Bounds from closed walks for the Hubbard model on a branched chain with four sites per cell at n = 1

Spin-½ electrons move on an infinite one-dimensional lattice with sites A, B, C and D in each cell. Each cell's bonds, with the far end's cell offset in brackets, are of two types:
  α: A–B, B–C
  β: B–D, B–D(1)
Coordination numbers are 1 for A and C, 4 for B, and 2 for D.

  H = −Σ_bonds t T_ij + Σ_sites U d_i,

with T_ij = Σ_σ (c†_iσ c_jσ + h.c.), n_i = n_i↑ + n_i↓ and d_i = n_i↑ n_i↓. Here t = 1 and U = 2. There is n = 1 electron per site, and e is the ground-state energy per site. What do closed walks prove about e and ⟨d⟩?

Bounds are rounded outwards (lower ones down, upper ones up). Gaps come from the printed bounds, as does the percentage after “at least”, which is rounded down.

The Langer–Mattis bound. The lattice is bipartite, with A, C and D on one side and B on the other, so averaging over particle–hole conjugation makes every ⟨n_iσ⟩ = ½. Then b_iσ = (2n_i,−σ − 1)c_iσ has {b, b†} = 1 and ⟨{c, b†}⟩ = 0, so c and b obey Pauli's principle as two orbitals would. Since d = (c†b + b†c)/4 + n_σ/2, H is quadratic in them apart from U/4 per site, and a level ε of the hopping matrix gives the block [[ε, 0.25], [0.25, 0]] for each spin. Filling the negative levels gives
  e ≥ 0.5 − avg √(ε² + 0.25),
where avg is the mean over that matrix's spectrum. The Fermi sea in a staggered magnetic field ±Δ has ⟨d_i⟩ = ¼ − m_i², m_i being its staggered shift of ⟨n_i↑⟩. With |U|m² ≥ 2Δm − Δ²/|U|,
  e ≤ 0.5 + Δ²/2 − avg √(ε² + Δ²).

At wave number k the levels solve ε⁴ − (4 + 2 cos k)ε² = 0. Let w count the walks of j steps to each site. Then Σw², averaged over the start, is M_2j = avg ε^2j.
  From A (and likewise C), by j:
    1: 1 on B. Σw² = 1.
    2: 1 on A, C, D, D(1). Σw² = 4.
    3: 4 on B; 1 on B(−1), B(1). Σw² = 18.
    4: 5 on D, D(1); 4 on A, C; 1 on A(−1), C(−1), D(−1), A(1), C(1), D(2). Σw² = 88.
    5: 18 on B; 8 on B(−1), B(1); 1 on B(−2), B(2). Σw² = 454.
    6: 26 on D, D(1); 18 on A, C; 9 on D(−1), D(2); 8 on A(−1), C(−1), A(1), C(1); 1 on A(−2), C(−2), D(−2), A(2), C(2), D(3). Σw² = 2424.
  From B, by j:
    1: 1 on A, C, D, D(1). Σw² = 4.
    2: 4 on B; 1 on B(−1), B(1). Σw² = 18.
    3: 5 on D, D(1); 4 on A, C; 1 on A(−1), C(−1), D(−1), A(1), C(1), D(2). Σw² = 88.
    4: 18 on B; 8 on B(−1), B(1); 1 on B(−2), B(2). Σw² = 454.
    5: 26 on D, D(1); 18 on A, C; 9 on D(−1), D(2); 8 on A(−1), C(−1), A(1), C(1); 1 on A(−2), C(−2), D(−2), A(2), C(2), D(3). Σw² = 2424.
    6: 88 on B; 51 on B(−1), B(1); 12 on B(−2), B(2); 1 on B(−3), B(3). Σw² = 13236.
  From D, by j:
    1: 1 on B(−1), B. Σw² = 2.
    2: 2 on D; 1 on A(−1), C(−1), D(−1), A, C, D(1). Σw² = 10.
    3: 5 on B(−1), B; 1 on B(−2), B(1). Σw² = 52.
    4: 10 on D; 6 on D(−1), D(1); 5 on A(−1), C(−1), A, C; 1 on A(−2), C(−2), D(−2), A(1), C(1), D(2). Σw² = 278.
    5: 26 on B(−1), B; 9 on B(−2), B(1); 1 on B(−3), B(2). Σw² = 1516.
    6: 52 on D; 35 on D(−1), D(1); 26 on A(−1), C(−1), A, C; 10 on D(−2), D(2); 9 on A(−2), C(−2), A(1), C(1); 1 on A(−3), C(−3), D(−3), A(2), C(2), D(3). Σw² = 8388.
So M_2 = (2 × 1 + 4 + 2)/4 = 2, M_4 = (2 × 4 + 18 + 10)/4 = 9, M_6 = (2 × 18 + 88 + 52)/4 = 44, M_8 = (2 × 88 + 454 + 278)/4 = 227, M_10 = 1212 and M_12 = 6618.

In x = ε², the square root has negative even derivatives and positive odd ones. So Gauss's quadrature overestimates its mean, and Radau's, with an extra node at x = 0, underestimates it.
  One Gauss node, at M_2: e ≥ 0.5 − √(2 + 0.25) ≥ −1.0000.
  One Radau node, at M_4/M_2 = 4.5 with weight M_2²/M_4 = 4/9, and Δ = 0.7: 0.5 + 0.245 − (5/9) × 0.7 − (4/9)√(4.5 + 0.49) gives e ≤ −0.6367.
More nodes are zeros of the orthogonal polynomials P_(j+1) = εP_j − a_j P_(j−1), with a_j = 2, 2.5, 0.7, 108/35, 65/189, 2555/702. Each sum is of weight × square root, and its bound is certified from unrounded values.
  Gauss, to M_6: 5x² − 26x + 7 = 0 at 0.28483 and 4.91517; 0.62958 × 0.73132 + 0.37042 × 2.27270 ≈ 1.30228, so e ≥ −0.8023.
  Radau, to M_8, Δ = 0.67: 7x² − 58x + 107 = 0 at 2.77262 and 5.51309; 0.50467 × 0.67000 + 0.26667 × 1.79486 + 0.22866 × 2.44172 ≈ 1.37509, so e ≤ −0.6506.
  Gauss, to M_10: 27x³ − 233x² + 461x − 13 = 0 at 0.02861, 3.00962 and 5.59140; 0.52018 × 0.52784 + 0.27026 × 1.80544 + 0.20956 × 2.41690 ≈ 1.26900, so e ≥ −0.7690.
  Radau, to M_12, Δ = 0.66: 26x³ − 319x² + 1228x − 1459 = 0 at 2.33424, 4.17007 and 5.76492; 0.50034 × 0.66000 + 0.18130 × 1.66428 + 0.16209 × 2.14608 + 0.15627 × 2.49008 ≈ 1.36894, so e ≤ −0.6511.
Walks of 16 steps give −0.7659 ≤ e ≤ −0.6511, and of 24 or 32 steps give −0.7657 ≤ e ≤ −0.6511, in <0.1 s. By Radau's rule the lower formula is at most −0.7656.

Anderson's bound instead spreads one cell of H − μN over equivalent terms of an operator h on the sites A0 B0 C0 D0 B1 D1, numbered from 1, and takes its lowest level over all particle numbers. Sites are named by position, so B1 is site B of cell 1. The best weights, at μ = 1, round to
  h = −2(T_12 + T_23)/2 − 0.81 T_24 − 1.03 T_26 − 0.16 T_56 + 4(d_1 + d_3)/2 + 2.16 d_2 − 0.16 d_5 + 0.3 d_4 + 1.7 d_6 − 2(n_1 + n_3)/2 − 1.08 n_2 + 0.08 n_5 − 0.15 n_4 − 0.85 n_6.
With 0, 1, 2, … electrons the lowest levels are about 0.00, −2.90, −5.25, −6.04, −6.69, −6.896, −6.895, −6.896, −6.69, −6.04, −5.25, −2.90, 0.00. The proved minimum gives e ≥ [−6.8965 + 1 × 4]/4 ≥ −0.7242. A separate certificate, not shown, has less rounded coefficients, and its own minimum over all particle numbers gives −0.7238.
Below, U varies, and the best bounds' gap is relative to |upper bound|.
U | Langer–Mattis | cluster | upper bound | gap
0.5 | −0.9230 | −0.9239 | −0.8917 | 3.5%
1 | −0.8666 | −0.8525 | −0.8052 | 5.9%
2 | −0.7657 | −0.7238 | −0.6511 | 11%
4 | −0.6065 | −0.5243 | −0.4330 | 21%
8 | −0.4087 | −0.3070 | −0.2405 | 28%
The cluster is better at U = 1, 2, 4 and 8. At large U the two formulas tend to −4/|U| and −2/|U|.

At U = 2, a matrix-product state of bond dimension 100 improves the upper bound to −0.6949, so at least 38% of the gap between the two 32-step bounds lies on the upper side. Thus −0.7238 ≤ e ≤ −0.6949. The lower bound comes from the separate certificate for the cluster. Since e is concave in U with slope ⟨d⟩, the chord to U = 4 gives ⟨d⟩ ≥ (−0.5243 + 0.6949)/2 ≥ 0.085, and that to U = 0 gives ⟨d⟩ ≤ (−0.6949 + 0.9835)/2 ≤ 0.145. The bound −0.9835 at U = 0 is from the same Gauss rule. Uncertified, the lower formula's slope is 0.093, and the best trial state has 0.122.